The saturation field of the spin-1 XX chain with biquadratic exchange

Each site n ∈ ℤ has a spin Sₙ of length 1 (ħ = 1), and

H = H₀ − h Sᶻ_total, with H₀ = Σₙ [SˣₙSˣₙ₊₁ + SʸₙSʸₙ₊₁ − (Sₙ·Sₙ₊₁)²].

Bracket h_sat, the least h at which the polarized state is a ground state.

Bounds and percentage ranges are rounded outwards (lower ends down, upper ends up). Excesses come from the printed numbers.

The polarized state has ⟨H₀⟩ = −1 per site. A magnon (one spin lowered by a step) of momentum k costs h + T(k), with T(k) = 2 cos k.

With u = cos k, h + T = h + 2u. This is h + 2 at k = 0 and h − 2 at k = π. Over all k, the largest root in h occurs at k = π. Below it a magnon lowers the energy, so h_sat ≥ h₁ = 2, where h + T = 2(u + 1).

N magnons that change H₀ by E prove h_sat ≥ −E/N. A site named twice is lowered twice. On Bloch sums of the magnon pairs S₁S₁, S₁S₂, S₁S₃ and S₁S₄ with momentum 0, H₀ changes by [[−4, 4, 0, 0], [4, −1, 2, 0], [0, 2, 0, 2], [0, 0, 2, 0]], with lowest level at most −6.9846, so h_sat ≥ 3.4923, above h₁. Each row below limits the span from the first magnon to the last, in sites, which cramps the larger N.

N | greatest span | states | momentum | mean span | h_sat ≥ | above h₁?
2 | 48 | 49 | 0 | 0.4 | 3.4932 | yes
3 | 24 | 324 | π | 4.0 | 3.0305 | yes
4 | 12 | 430 | 0 | 6.8 | 3.4532 | yes
5 | 8 | 378 | π | 5.7 | 3.1353 | yes
6 | 6 | 216 | 0 | 5.1 | 2.9731 | yes

The two magnons favour S₁S₁ (62%), S₁S₂ (34%) and S₁S₃ (3.4%), with the rest spread over other configurations.

From above, H is the sum of the translates of

K = Sˣ₁Sˣ₂ + Sʸ₁Sʸ₂ − (S₁·S₂)² − h[(1/2) (Sᶻ₁ + Sᶻ₂)],

whose polarized state lies below all its states with 1, 2, 3 and 4 magnons beyond h ≈ 2.000, 4.3723, 0.667 and 0.000, so h_sat ≤ 4.373. Longer runs of sites, and added terms that cancel between translates, give these upper bounds:

cluster | equal shares | best terms added | excess over 3.4932 | time
S₁S₂ | 4.373 | 4.373 | 25% | 0.03 s
S₁S₂S₃ | 4.302 | 3.766 | 7.8% | 0.04 s
S₁…S₄ | 4.181 | 3.584 | 2.6% | 0.06 s
S₁…S₅ | 4.080 | 3.523 | 0.85% | 0.2 s

So 3.4932 ≤ h_sat ≤ 3.523, which exceeds h₁ by 74.6 to 76.2%. The lower bound comes from the row with N = 2 and greatest span 48, and the upper from the row S₁…S₅, by separate certificates that are not printed.

With coupling g on (Sₙ·Sₙ₊₁)², and 2, 3 and 4 magnons kept within spans of only 32, 16 and 10 sites, which can understate or hide their binding:

g | h₁ | reached at | from 2 to 4 magnons | best upper bound on S₁…S₅
−0.25 | 2 | k = π | 2.0202 (N = 2) | 2.0640
−0.5 | 2 | k = π | 2.3975 (N = 2) | 2.4664
−1.5 | 2 | k = π | 4.6844 (N = 2) | 4.6990
−2 | 2 | k = π | 5.9032 (N = 2) | 5.9117
−3 | 2 | k = π | 8.3705 (N = 2) | 8.3744